A donor in a flat parabolic wire and a perpendicular magnetic field

The confinement has ω_x = 4, and B = 1 lies along z. In effective atomic units and without spin, H = ½(p + A)² + 8x² − 1/r, with A = (0, x). Enclose E, the lowest level with even parity under (x, y) → (−x, −y), in the 2D continuum.

Bounds, including intermediate ones, are rounded outwards (lower ones down, upper ones up). Gaps and percentages come from the printed numbers.

Expanded, H = H₀ − 1/r with H₀ = ½p² + 8.5x² + x p_y. Its normal modes have Ω⁴ − 17Ω² = 0, or Ω = 0 and 4.123. So its spectrum in the sector starts at E₀ ≈ 2.062.

By the diamagnetic inequality, 0.425(p + A)² − 1/r ≥ −2/0.85. The rest of H is at least 0.778, so E ≥ −1.575. Giving 0.425p² to the attraction puts its level n = 1/2 at −2/0.85. Then H₀ − 0.425p² has Ω⁴ − 2.55Ω² = 0, or Ω = 0 and 1.597, so it's at least 0.798. Together, E ≥ −1.555. From above, the trial function e^(−λr) with n, m = 1/2, 0 has ⟨H⟩ = 0.5λ² − 2λ + 6.375/λ², and λ = 2.7 gives E ≤ −0.880.

To prove E ≥ ε, show that H − ε has no negative eigenvalue. For a share t of the kinetic energy, write H − ε = [t(p² + λ²)/2 − 1/r] + W. The bracket is diagonal in the Sturmians, which are Coulomb functions with the common exponent λ and ⟨1/r⟩ = 1. Its entries are tλn − 1, with n = radial nodes + |m| + ½, so only the first few are negative. If W ≥ 0, then W ≥ WP(PWP)⁻¹PW for any projector P (Aronszajn), and with P on a few Sturmians that leaves a finite matrix. For one function φ, with w = ⟨s, Wφ⟩ on each Sturmian s, the determinant changes sign, so that one negative eigenvalue is lifted, if ⟨φ, Wφ⟩ + Σw²/(tλn − 1) < 0. Sturmians left out of a table have w = 0.

Take t = 0.57, λ = 3 and ε = −1.24. Then H₀ − 0.285p² has Ω⁴ − 7.31Ω² = 0, or Ω = 0 and 2.7037, so it's at least 1.3518. That is at least ε + tλ²/2 = 1.325, so W ≥ 0. For the single Sturmian φ with n, m = 1/2, 0,
  Wφ = [0.645/r − 3.26 + 8.5x² + x p_y]φ.
The table has each operator's element between s and φ at λ = 1. By scaling, w is their sum with the weights −3.26/3 ≈ −1.0867, 8.5/3³ ≈ 0.31481 and 1/3 ≈ 0.33333, plus 0.645 for s = φ.
s (n, m) | overlap | x² | x p_y | w | tλn − 1 | w²/(tλn − 1)
1/2, 0 | 1/2 | 3/8 | 0 | 0.2197 | −0.145 | −0.3329
3/2, 0 | −1/2 | −9/8 | 0 | 0.1892 | 1.565 | 0.02287
5/2, 0 | 0 | 9/8 | 0 | 0.3542 | 3.275 | 0.03831
5/2, 2 | 0 | 5√6/16 | √6/8 | 0.3430 | 3.275 | 0.03592
5/2, −2 | 0 | 5√6/16 | −√6/8 | 0.1389 | 3.275 | 0.005891
7/2, 0 | 0 | −3/8 | 0 | −0.1181 | 4.985 | 0.002798
7/2, 2 | 0 | −√30/16 | 0 | −0.1078 | 4.985 | 0.002331
7/2, −2 | 0 | −√30/16 | 0 | −0.1078 | 4.985 | 0.002331
The last column and ⟨φ, Wφ⟩ = 0.2197 add up to −0.0027 < 0. That lifts the bracket's only negative entry, so E ≥ −1.24.

A mixture φ = Σ c·s does better, at t = 0.72, λ = 2.5 and ε = −1.18. Then H₀ − 0.36p² has Ω⁴ − 4.76Ω² = 0, or Ω = 0 and 2.1817, so it's at least 1.0908. That covers ε + tλ²/2 = 1.07. With ⟨X⟩ for ⟨s, Xφ⟩ at λ = 2.5,
  w = ⟨s, Wφ⟩ = 0.7·n·c − 1.945⟨1⟩ + 8.5⟨x²⟩ + ⟨x p_y⟩.
s (n, m) | c | ⟨1⟩ | ⟨x²⟩ | ⟨x p_y⟩ | w | tλn − 1 | w²/(tλn − 1)
1/2, 0 | 10 | 1.800 | 0.1680 | 0 | 1.427 | −0.1 | −20.36
3/2, 0 | 1 | −1.400 | −0.4080 | 0 | 0.3050 | 1.7 | 0.055
5/2, 0 | 0 | −0.4000 | 0.2160 | 0 | 2.614 | 3.5 | 1.952
5/2, 2 | 0 | 0 | 0.2449 | 0.9798 | 3.061 | 3.5 | 2.677
5/2, −2 | 0 | 0 | 0.2449 | −0.9798 | 1.102 | 3.5 | 0.3470
7/2, 0 | 0 | 0 | 0.1200 | 0 | 1.020 | 5.3 | 0.1963
7/2, 2 | 0 | 0 | 0.02191 | 0.2739 | 0.4601 | 5.3 | 0.040
7/2, −2 | 0 | 0 | 0.021909 | −0.27386 | −0.08763 | 5.3 | 0.0014
9/2, 0 | 0 | 0 | −0.09600 | 0 | −0.8160 | 7.1 | 0.094
9/2, 2 | 0 | 0 | −0.07589 | 0 | −0.6451 | 7.1 | 0.059
9/2, −2 | 0 | 0 | −0.07589 | 0 | −0.6451 | 7.1 | 0.059
Here Σ cw = 14.58 and the last column sums to −14.88. Their total is negative, so E ≥ −1.18.

Now P takes all Sturmians with n ≤ N. The upper bound is Rayleigh–Ritz's in the same shells, with its own λ, and both are checked in interval arithmetic.
N | functions | λ | t | lower | upper | gap/binding | seconds, given λ
1/2 | 1 | 3 | 0.57 | −1.24 | −0.88 | 0.11 | 0.01
3/2 | 2 | 2.5 | 0.72 | −1.172 | −0.99 | 0.057 | 0.01
5/2 | 5 | 3.5 | 0.439 | −1.147 | −1.107 | 0.013 | 0.01
9/2 | 13 | 4 | 0.349 | −1.1324 | −1.1277 | 0.0015 | 0.02
13/2 | 25 | 5 | 0.234 | −1.13030 | −1.12951 | 2.5e-4 | 0.02
19/2 | 50 | 6 | 0.167 | −1.129753 | −1.129690 | 2.0e-5 | 0.02
27/2 | 98 | 5 | 0.234 | −1.1297107 | −1.1297089 | 5.6e-7 | 0.04
With E₀ ≈ 2.06155281, the binding energy obeys 3.1912617 ≤ E₀ − E ≤ 3.1912636, and relative gaps use its lower end. The earlier lower bounds fall short of the best upper one by 14% (diamagnetic inequality), 13% (shared kinetic energy), 3.5% (one-function projection) and 1.6% (mixture). For a host like CdTe (mass 0.1, permittivity 10) the energy unit is 27.2 meV, so this level lies about 86.8 meV below E₀ at 23.5 T.

Perturbation theory from −2 adds 51/32 at first order, and −2.805 (|m| = 0) and −1.546 (|m| = 2) at second order. Its total, −4.76, is below the best lower bound by 114% of the binding energy.

Keeping only the lowest angular momenta, at N = 19/2 and the same λ, with t searched afresh:
max abs(m) | its weight in ψ at N = 27/2 (uncertified) | lower | upper
0 | 0.98441 | −1.203 | −1.01
2 | 0.01487 | −1.1371 | −1.1215
4 | 6.7e-4 | −1.1308 | −1.12884
6 | 5.0e-5 | −1.12990 | −1.12959

The best Ritz function's moments (uncertified), with the first trial's in brackets, are ⟨1/r⟩ ≈ 4.86 (5.40), ⟨x²⟩ ≈ 0.0781 (0.103), ⟨y²⟩ ≈ 0.136 (0.103) and ⟨L_z⟩ ≈ 0.0204 (0).

Other levels, bounded the same way:
sector | level | lower | upper | level − E ≥ | ≤
odd m | 1 | 1.6244 | 1.6258 | 2.7541 | 2.7556

Varying a factor on the confining frequencies:
factor | E₀ | binding at least | at most
0.3 | 0.7810 | 2.6257 | 2.6258
0.7 | 1.487 | 2.9683 | 2.9687
1 | 2.062 | 3.1912 | 3.1913
1.4 | 2.844 | 3.4449 | 3.4451